A band-filling lower bound for the infinite-U Hubbard model on the square lattice of plaquettes at n = 3/4

Spin-½ electrons move on an infinite two-dimensional lattice with sites A, B, C and D in each cell, and the operators c are projected so that no site is doubly occupied. Each cell's bonds, with the far end's cell offset in brackets, are of two types:
  α (in plaquettes): A–B, A–C, B–D, C–D, with t = 1
  β (between plaquettes): B–A(1,0), D–C(1,0), C–A(0,1), D–B(0,1), with t = 0.5
Each site has four bonds.

  H = −Σ_bonds t T_ij,

with T_ij = Σ_σ (c†_iσ c_jσ + h.c.) and n_i = n_i↑ + n_i↓. There are n = 3/4 electrons per site, or 3 per cell, and e is the ground-state energy per site. How well does Pauli's principle for the projected operators bound e?

Bounds are rounded outwards (lower ones down, upper ones up), and a tiny safety margin can shift even round values. Gaps and percentages come from the printed numbers.

All sites are equivalent, so a ground state averaged over lattice symmetries and spin rotations has ⟨n_iσ⟩ = 3/8. The projected operators obey {c_iσ, c†_jσ} = δ_ij (1 − n_i,−σ), so a level ε of the hopping matrix holds at most 5/8 of an electron of each spin. For any μ,
  e ≥ 0.75μ + 2 avg f(ε), with f = min(0, τ) and τ = (5/8)(ε − μ),
where avg is the mean over the levels.

At wave vector k the levels solve ε⁴ − (5 + 2 cos k₁ + 2 cos k₂)ε² + 1 + 0.5 cos 2k₁ − cos(k₁ + k₂) − cos(k₁ − k₂) + 0.5 cos 2k₂ = 0. Let w sum the products of t over the walks of j steps from A to each site. By j:
    1: 1 on B, C; 0.5 on B(−1,0), C(0,−1). Σw² = 2.5.
    2: 2.5 on A; 2 on D; 1 on D(−1,0), D(0,−1); 0.5 on D(−1,−1), A(−1,0), A(0,−1), A(0,1), A(1,0). Σw² = 13.5.
    3: 5.25 on B, C; 3 on B(−1,0), C(0,−1); 1.5 on C(−1,0), B(0,−1), B(0,1), C(1,0); 0.75 on B(−1,−1), C(−1,−1), B(−1,1), C(1,−1); 0.5 on C(0,1), B(1,0); 0.25 on B(−2,0), C(0,−2). Σw² = 85.
    4: 13.5 on A; 12 on D; 7.5 on D(−1,0), D(0,−1); 5 on 4 sites; 4.5 on D(−1,−1); 2 on D(0,1), D(1,0); 1.5 on 4 sites; 1 on 4 sites; 0.5 on D(−2,−1), D(−1,−2); 0.25 on 4 sites. Σw² = 580.75.
    5: 31.75 on B, C; 21.5 on B(−1,0), C(0,−1); 13.75 on 4 sites; 8.75 on 4 sites; 7.625 on C(0,1), B(1,0); 4 on B(−2,0), C(0,−2); 2.5 on 4 sites; 1.25 on 8 sites; 0.625 on 4 sites; 0.25 on C(0,2), B(2,0); 0.125 on B(−3,0), C(0,−3). Σw² = 4190.625.
    6: 85 on A; 77.25 on D; 55.5 on D(−1,0), D(0,−1); 41.625 on 4 sites; 39 on D(−1,−1); 23.25 on D(0,1), D(1,0); 18.75 on 4 sites; 15.375 on D(−1,1), D(1,−1); 12.75 on D(−2,0), D(0,−2); 8.25 on D(−2,−1), D(−1,−2); 5.625 on 4 sites; 5 on D(1,1); 2.5 on D(−2,1), D(1,−2); 1.875 on 8 sites; 1.5 on D(0,2), D(2,0); 1.25 on D(−2,−2); 0.75 on 4 sites; 0.375 on D(−3,−1), D(−1,−3); 0.125 on 4 sites. Σw² = 31426.875.
The moment M_j = avg ε^j is (−1)^j w at the start, and M_2j = Σw². So M_2 = 2.5, M_4 = 13.5, M_6 = 85 and M_8 = 580.75, and odd ones vanish.

A site's |t| add up to 3, so x = ε/3 lies in [−1, 1], and any polynomial p(x) ≤ f there gives a bound. It suffices that p ≤ 0 and p ≤ τ, which exact root isolation confirms. The mean of x^j is M_j/3^j.
  μ = 0.3: τ = 0.625ε − 0.1875, p = −0.874x² + 1.112x − 0.355, and 0.225 + 2(−0.355 − 0.874 × 5/18) gives e ≥ −0.9706.
  μ = 0.3: τ = 0.625ε − 0.1875, p = 0.579x⁴ − 0.163x³ − 1.33x² + 1.195x − 0.282, and 0.225 + 2(−0.282 − 1.33 × 5/18 + 0.579 × 1/6) gives e ≥ −0.8849.
  μ = 0.3: τ = 0.625ε − 0.1875, p = −1.272x⁶ + 0.5x⁵ + 2.308x⁴ − 0.734x³ − 1.916x² + 1.317x − 0.233, and 0.225 + 2(−0.233 − 1.916 × 5/18 + 2.308 × 1/6 − 1.272 × 85/729) gives e ≥ −0.8328.
For the last, with each entry rounded from its exact value:
ε | τ | f | p
−3 | −2.063 | −2.063 | −2.196
−2.25 | −1.594 | −1.594 | −1.604
−1.5 | −1.125 | −1.125 | −1.170
−0.75 | −0.656 | −0.656 | −0.662
0 | −0.188 | −0.188 | −0.233
0.75 | 0.281 | 0 | −0.026
1.5 | 0.750 | 0 | −0.005
2.25 | 1.219 | 0 | −0.010
3 | 1.688 | 0 | −0.030

Upper bounds come from trial states. Uncorrelated sites, filled at random, have energy 0. A Fermi sea with one fixed spin direction on each site (a net spin of 0.38 per site) gives e ≤ −0.5317. Separate strips holding 7/8 of the bonds, in matrix-product states of bond dimension 50, give e ≤ −0.5261. A gap is the distance from a lower bound to −0.5317, relative to the energy 0.5317 gained over the uncorrelated sites.

Higher degrees use longer walks:
highest degree allowed | μ | lower bound | gap | seconds
2 | 0.3 | −0.9706 | 83% | <0.1
4 | 0.3 | −0.8849 | 66% | <0.1
6 | 0.3 | −0.8328 | 57% | <0.1
8 | 0.27 | −0.8127 | 53% | <0.1
12 | 0.33 | −0.7954 | 50% | 0.1
16 | 0.31 | −0.7865 | 48% | 0.2
24 | 0.28 | −0.7802 | 47% | 0.2

Without the projection, the degree-24 bound on the free band is −1.2323, a gap of 132%. The table's last row closes 65% of that.

Anderson's bound instead spreads one cell of H − μN over equivalent terms of an operator h on the sites A00 B00 C00 D00 A01 B01, numbered from 1, and takes its lowest level over all particle numbers. Sites are named by position, so B10 is site B of cell (1,0). The best weights, at μ = 1.59, round to
  h = −0.44 T_12 − 1.68(T_13 + T_24)/2 − 1.35 T_34 − 0.53 T_56 − 2(T_35 + T_46)/2 − 1.17(n_1 + n_2)/2 − 3.77(n_3 + n_4)/2 − 1.42(n_5 + n_6)/2.
With 0, 1, 2, … electrons the lowest levels are about 0.00, −3.86, −6.01, −6.88, −7.331, −7.329, −6.36. The proved minimum gives e ≥ [−7.3307 + 1.59 × 3]/4 ≥ −0.6402. A separate certificate, not shown, has less rounded coefficients, and its own minimum over all particle numbers gives −0.6400.
Below, n varies, and new upper bounds are from mean-field states.
n | no projection | degree 24 | cluster | upper bound
1/8 | −0.3455 | −0.3435 | −0.3751 | −0.3158
1/4 | −0.6356 | −0.6211 | −0.6682 | −0.5317
1/2 | −1.0671 | −0.8966 | −0.8728 | −0.6301
3/4 | −1.2323 | −0.7802 | −0.6400 | −0.5317
7/8 | −1.2649 | −0.5605 | −0.3751 | −0.3158
The cluster beats the degree-24 bound at n = 1/2, 3/4 and 7/8.

Result: −0.6400 ≤ e ≤ −0.5317, a gap of 20%. The lower bound comes from the separate certificate for the cluster.